Casimir inequalities for the spin-1 Heisenberg chain with bond pattern J, J, J′, J′

Each cell n ∈ ℤ has spins aₙ, bₙ, cₙ and dₙ of length 1 (ħ = 1), and

H = Σₙ [−aₙ·bₙ − bₙ·cₙ + cₙ·dₙ + dₙ·aₙ₊₁].

Bound the ground-state energy per cell, e, in exact rationals by adding angular momenta.

Bounds and percentage ranges are rounded outwards (lower ends down, upper ends up). The gap and percentages come from the printed bounds.

Averaged over n, let x = ⟨aₙ·bₙ + bₙ·cₙ⟩/2 and y = ⟨cₙ·dₙ + dₙ·aₙ₊₁⟩/2, so that e = −2x + 2y. A block here is two groups of spins, with one coupling inside each and one between them. The pairs in a group of total length A add up to [A(A + 1) − Σs(s + 1)]/2, and groups of lengths A ≥ B have a scalar product in [−B(A + 1), AB]. A block's lowest level, averaged over its images under the lattice's symmetries, is a linear inequality on the means, and a linear program combines these.

Single bonds give x ≤ 1 and y ≥ −2, so e ≥ −2 − 4 = −6.

Blocks of three spins:
- d₁·(c₁ + a₂) ≥ −1×(2 + 1), so y ≥ −3/2 (the last optimum had −2).
Then e = −2x + 2y ≥ −2 − 3 = −5. An optimal point is x = 1, y = −3/2. Such blocks of four, five or six gain nothing in x and y alone.

All two-group blocks of up to six among seven consecutive spins (ordered a₁, b₁, c₁, d₁, a₂, …), with 15 unknowns, stay at −5.

From above, take products of blocks in which two groups at full length are coupled to their least total spin. The projection theorem gives the moments, and a bond between blocks has their product. Periods of 1 and 2 cells were searched.
- Single spins, repeated every cell: point a₁, b₁, c₁ up and d₁ down. Then x = 1 and y = −1, so e ≤ −4.
- Pairs: nothing lower was found.
- Up to five spins, repeated every cell: couple c₁ + a₂ (spin 2) with d₁ to total spin 1, pointing up, so that, for example, ⟨c₁·d₁⟩ = −3/2, ⟨cᶻ₁⟩ = 3/4 and ⟨dᶻ₁⟩ = −1/2; point b₁ up. Then x = 3/4 and y = −3/2, so e ≤ −9/2 = −4.5.

Numerically, locally translation-invariant density matrices on 7 spins certify e ≥ −4.7393 (0.5 s for the best cluster tried), and a matrix-product state of bond dimension 32 certifies e ≤ −4.7306 (0.8 s). The gap between the rational bounds −5 and −9/2 is 0.500, about 11% of |e| ≈ 4.7306. By the numerical bounds, the rational lower bound's own error is 52 to 54% of that gap.

The matrix-product state has x = 0.924 and y = −1.441 (uncertified). Its excess over −5 is the sum of each inequality's slack times its multiplier:

inequality | slack | multiplier | product
x ≤ 1 | 0.076 | 2 | 0.152
y ≥ −3/2 | 0.059 | 2 | 0.118

These products, from the rounded means, add up to 0.270.